The quadrupole moment Θ_zz of PH₃⁺ from energy bounds alone

PH₃⁺ has three equal bonds from P, spaced evenly about the z axis at the polar angle ∠HPz, one of them in the yz plane. It has P–H = 1.41 Å and ∠HPz = 75°. Ĥ is the Coulomb Hamiltonian of 7 electrons (10 more are frozen) in 7 orbitals: 4a₁² 2e⁴ 5a₁¹ of Hartree–Fock (ROHF) in cc-pVDZ, and the 3 virtual combinations closest to the STO-3G space. Its rounded integrals define a finite-basis problem, not the continuum one. Energies are in mEh, with totals counted from E(ROHF) = −342.152 Eh. The spin-averaged Fock levels are 4a₁ −1150 (65% on P), 2e −846 (54% on H), 5a₁ −473 (95% on P), 6a₁ 82 (60% on H) and 3e 173 (54% on P). Percentages are uncertified weights of orbitals on sets of like atoms and, below, of vectors in excitations i → a of the ROHF determinant (only the largest are listed).

ψ is the lowest of 404 ²A′ states (in Cs), and A is the quadrupole moment Θ_zz, ½Σq(3z² − r²) over all charges q, about the centre of nuclear charge (in ea₀²). Operators are projected on these states. Enclose ⟨A⟩ in ψ from the concavity of the lowest energy of Ĥ + λA, using a sharp floor under the second level and these trial states, found anew at each λ in fixed orbitals: configuration interaction truncated by excitation rank. Bounds are rounded outwards. Widths are taken from the printed bounds; other table entries, intermediate steps and diagnostics use unrounded values.

As exceptions, the worked example's bounds on ⟨A⟩, its δ, each λ* and ratios quoted in the text come from the printed numbers. The Ritz bound U is rounded up, and Temple's L down.

Shell by shell, ROHF gives −8.879 (nuclei and frozen electrons) + 2×0.793 (4a₁) + 4×1.931 (2e) − 2.107 (5a₁) ≈ −1.7. A's spectrum lies between A₋ = −11.8 and A₊ = 11.7. With ψ as a trial state, the lowest ²A′ level of Ĥ + λ(A + 1.7) obeys E₀(λ) ≤ E₀(0) + λ(⟨A⟩ + 1.7). So ⟨A⟩ is enclosed by a Ritz bound U ≥ E₀(0) and Temple's L = E − σ²/(β − E) ≤ E₀(±λ), where E and σ are a trial state's mean energy and spread. β is the second level (at λ = 0, 93% 2e → 5a₁) rounded down, and is proved by an untimed Cholesky factorization after lifting the lowest state. λ is in mEh per ea₀².

CISDT (239 functions) has U = −45.44. At λ = 20, L = −48.759 − 44.516²/(127 + 48.759) ≈ −60.04, so ⟨A⟩ ≥ −1.7 + (−60.04 + 45.44)/20 ≈ −2.5. At λ = −20, L = −51.807 − 47.241²/(264 + 51.807) ≈ −58.88, so ⟨A⟩ ≤ −1.7 + (−45.44 + 58.88)/20 ≈ −1.0.
λ | E | σ | β | L | ⟨A⟩
−100 | −209.64 | 40.8 | −53 | −220.26 | ≤ 0.1
−50 | −81.83 | 41.6 | 161 | −88.96 | ≤ −0.8
−20 | −51.81 | 47.2 | 264 | −58.88 | ≤ −1.0
−10 | −47.36 | 47.7 | 235 | −55.43 | ≤ −0.7
−5 | −46.10 | 47.6 | 219 | −54.66 | ≤ 0.2
0 | −45.44 | 47.4 | 202 | −54.52 | –
5 | −45.39 | 46.9 | 184 | −55.00 | ≥ −3.7
10 | −45.94 | 46.3 | 166 | −56.05 | ≥ −2.8
20 | −48.76 | 44.5 | 127 | −60.04 | ≥ −2.5
50 | −70.52 | 36.4 | −4 | −90.46 | ≥ −2.7
100 | −260.33 | 56.2 | −149 | −288.71 | ≥ −4.2

Summed over excited states, the uncertified curvature −E₀″(0) is χ = 2×0.692²/402 (78% 5a₁ → 6a₁) + 2×1.47²/746 (69% 2e → 3e) + 2×2.32²/865 (69% 4a₁ → 6a₁) + 2×0.949²/925 (47% 4a₁ → 6a₁) + … ≈ 0.0239. If the uncertainty δ = U − L(0) = 9.08 and χ stayed constant, ±λ would give a width of 2δ/λ + χλ, which is least, 1.3, at λ* = √(18.16/0.0239) ≈ 28. Of the actual 1.5, rounding aside, about 60% comes from the errors of L, 34% from curvature and the rest from the error of U.

For each trial space, trying round λ in a range set by λ*, the excitation gap and A's spread, and with the width in units of 0.0475, the distance from ROHF's −1.6744 to the uncertified true −1.6269:
trial | dimension | ms each | δ | λ* | best λ tried | lower | upper | width
ROHF | 1 | <0.1 | 300 | 160 | 20, −50 | A₋ | 10 | 460
CIS | 15 | 0.2 | 300 | 160 | 200, −50 | A₋ | 5 | 350
CISD | 89 | 0.4 | 12 | 32 | ±20 | −2.9 | −0.8 | 44
CISDT | 239 | 2 | 9.1 | 28 | ±20 | −2.5 | −1.0 | 32
CISDTQ | 361 | 4 | 0.12 | 3.2 | ±2 | −1.72 | −1.54 | 3.8
CISDTQ5 | 399 | 5 | 0.061 | 2.3 | ±2 | −1.69 | −1.57 | 2.5

From CISDT to CISDTQ5, δ shrinks 150-fold and the width 12-fold. Every interval contains the ROHF value, −1.674, so the direction of the correlation shift is not decided. ⟨A⟩ is negative, as CISD is the first to prove. Of the uncertified shift, 0.0475, changes of occupation (chiefly 4a₁ −0.015, 2e −0.054, 6a₁ +0.028 and 3e +0.041) supply 0.0295. The other 0.0180 is off-diagonal, A_pq times the density matrix, with its largest terms from 2e–3e (4×1.32×0.00435 ≈ 0.023) and 5a₁–6a₁ (2×0.866×(−0.00364) ≈ −0.0063).

Varying P–H, with new orbitals but λ kept near its best value above, CISDTQ5 gives:
P–H | ROHF value | β − U | δ | λ | lower | upper
1.20 Å | −0.972 | 296 | 0.016 | ±2 | −0.998 | −0.955
1.41 Å | −1.674 | 248 | 0.061 | ±2 | −1.69 | −1.57
1.60 Å | −2.481 | 201 | 0.19 | ±2 | −2.47 | −2.18
1.90 Å | −4.058 | 125 | 1.0 | ±5 | −3.87 | −3.02
2.30 Å | −6.498 | 51 | 6.3 | ±10 | −5.9 | −2.4

So ⟨A⟩ falls at each step up to 1.90 Å.